The ground-state spin of Fe₁₅ as a triangle between two hexagons

All 15 sites are Fe³⁺ (s = 5/2). H = Σ J Sᵢ·Sⱼ over 24 bonds (model values, cm⁻¹):
J = 40 on 1–3, 1–5, 3–5, 7–9, 7–11, 9–11
J = 30 on 2–13, 4–14, 6–15, 8–13, 10–14, 12–15
J = 20 on 1–6, 2–3, 4–5, 7–12, 8–9, 10–11
J = 10 on 1–2, 3–4, 5–6, 7–8, 9–10, 11–12
Without diagonalizing, which total spin from 1/2 to 75/2 has the least energy E(S)? M is the total Sᶻ.

Bounds are rounded outwards (lower ones down, upper ones up). Differences and the percentage come from the printed bounds.

Lieb–Mattis fails on the loop 1–2–3–1, with its 3 antiferromagnetic bonds. A best collinear state turns 3, 4, 6, 9, 10, 12, 13 down and frustrates 1–2, 1–5, 3–4, 7–8, 7–11, 9–10, for an energy −3750 + 2×750 = −2250 and |M| = 5/2. A matrix-product state certifies E(1/2) ≤ −2955.6. Any sector with a lower bound above that is out.

Split H − 116M into solvable pieces, whose minima add up to a lower bound. S(A) sums the spins on the sites A, and a ⊗ b → c gives the sizes of two spins and of their sum. M′ is a piece's own M:
  10 S₁·S₆ − 21M′ is least at 5/2 ⊗ 5/2 → 2: 10×(−5.75) − 21×2 = −99.5; likewise S₂·S₃, S₄·S₅, S₇·S₁₂, S₈·S₉ and S₁₀·S₁₁
  23 S₂·S₁₃ − 46M′ is least at 5/2 ⊗ 5/2 → 1: 23×(−7.75) − 46×1 = −224.25; likewise S₄·S₁₄, S₆·S₁₅, S₈·S₁₃, S₁₀·S₁₄ and S₁₂·S₁₅
  7 S₁₃·S(2,8) − 24M′ is least at 5/2 ⊗ 5 → 5/2: 7×(−15) − 24×(5/2) = −165; likewise S₁₄·S(4,10) and S₁₅·S(6,12)
  5 S(1,2,3)² − 25M′ is least at spin 3/2: 5×3.75 − 25×(3/2) = −18.75; likewise S(1,5,6)², S(3,4,5)², S(7,8,9)², S(7,11,12)² and S(9,10,11)²
  15 S(1,3,5)² − 45M′ is least at spin 1/2: 15×0.75 − 45×(1/2) = −11.25; likewise S(7,9,11)²
Bonds in several pieces get their full J: 30 + 10 = 40 on 1–3; 2×10 = 20 on 1–6; 23 + 7 = 30 on 2–13 (and bonds equivalent by symmetry). The pieces' fields total 45 + 2×25 + 21 = 116 on 1, 3, 5, 7, 9, 11; 46 + 25 + 24 + 21 = 116 on 2, 4, 6, 8, 10, 12; 2×46 + 24 = 116 on 13, 14, 15. Subtract the squares' s(s+1) terms, 1575. The sum is −6×99.5 − 6×224.25 − 3×165 − 6×18.75 − 2×11.25 − 1575 = −4147.5, so at M = S, E(S) ≥ −4147.5 + 116S. That reaches −2955.6 at S ≈ 10.28, and excludes S ≥ 21/2.

A moment bound minimizes ⟨H⟩ requiring only ⟨O†O⟩ ≥ 0 for spin polynomials O of a given degree (at degree 3, scalars and vectors on connected sites), and that S² acts as S(S+1) in the moments used. Optimality adds two facts about a sector's lowest state: ⟨[H, Sᵢ·Sⱼ×Sₖ]⟩ = 0, and ⟨[O, [H, O]]⟩ ≥ 0 for O = Σ c Sᵢ·Sⱼ. Certified bounds on E(S) (costs are for S = 1/2), with a dash where one wasn't run:
S | multiplets | degree 1 (19 moments, <0.1 s) ≥ | degree 2 (962, 4 s) ≥ | + optimality (962, 5 s) ≥ | + degree 3 (3244, 26 s) ≥ | trial ≤
1/2 | 6.1×10⁸ | −3531.7 | −2987.0 | −2981.8 | −2966.3 | −2955.6
3/2 | 1.2×10⁹ | −3520.7 | −2977.7 | −2972.4 | −2956.5 | −2941.2
5/2 | 1.7×10⁹ | −3502.3 | −2961.2 | −2955.4 | −2939.0 | –
7/2 | 2.1×10⁹ | −3476.2 | −2936.8 | – | – | –
9/2 | 2.3×10⁹ | −3442.2 | −2903.6 | – | – | –
11/2 | 2.5×10⁹ | −3399.9 | −2860.9 | – | – | –
13/2 | 2.5×10⁹ | −3349.1 | −2808.2 | – | – | –
15/2 | 2.5×10⁹ | −3289.6 | −2745.1 | – | – | –
17/2 | 2.3×10⁹ | −3221.3 | −2671.7 | – | – | –
19/2 | 2.1×10⁹ | −3144.0 | −2588.2 | – | – | –
The spins not listed are already excluded.

Degree 1 removes none; degree 2 removes S = 7/2 to 19/2; optimality removes S = 5/2; degree 3 removes none. E(1/2) is enclosed to 10.7 cm⁻¹ (0.36% of 2955.6). The bounds don't decide between S = 1/2 and 3/2. The trial energy for S = 3/2 is 14.4 cm⁻¹ above that for 1/2, and E(3/2) is enclosed to 15.3. The collinear 5/2 is ruled out.

Uncertified, symmetrized ⟨Sᵢ·Sⱼ⟩ at S = 1/2 in the last relaxation (trial state in brackets), for one bond of each symmetry class: 0.19 (0.16) on 1–2, −3.87 (−3.86) on 1–3, −6.02 (−5.97) on 1–6, −7.37 (−7.35) on 2–13.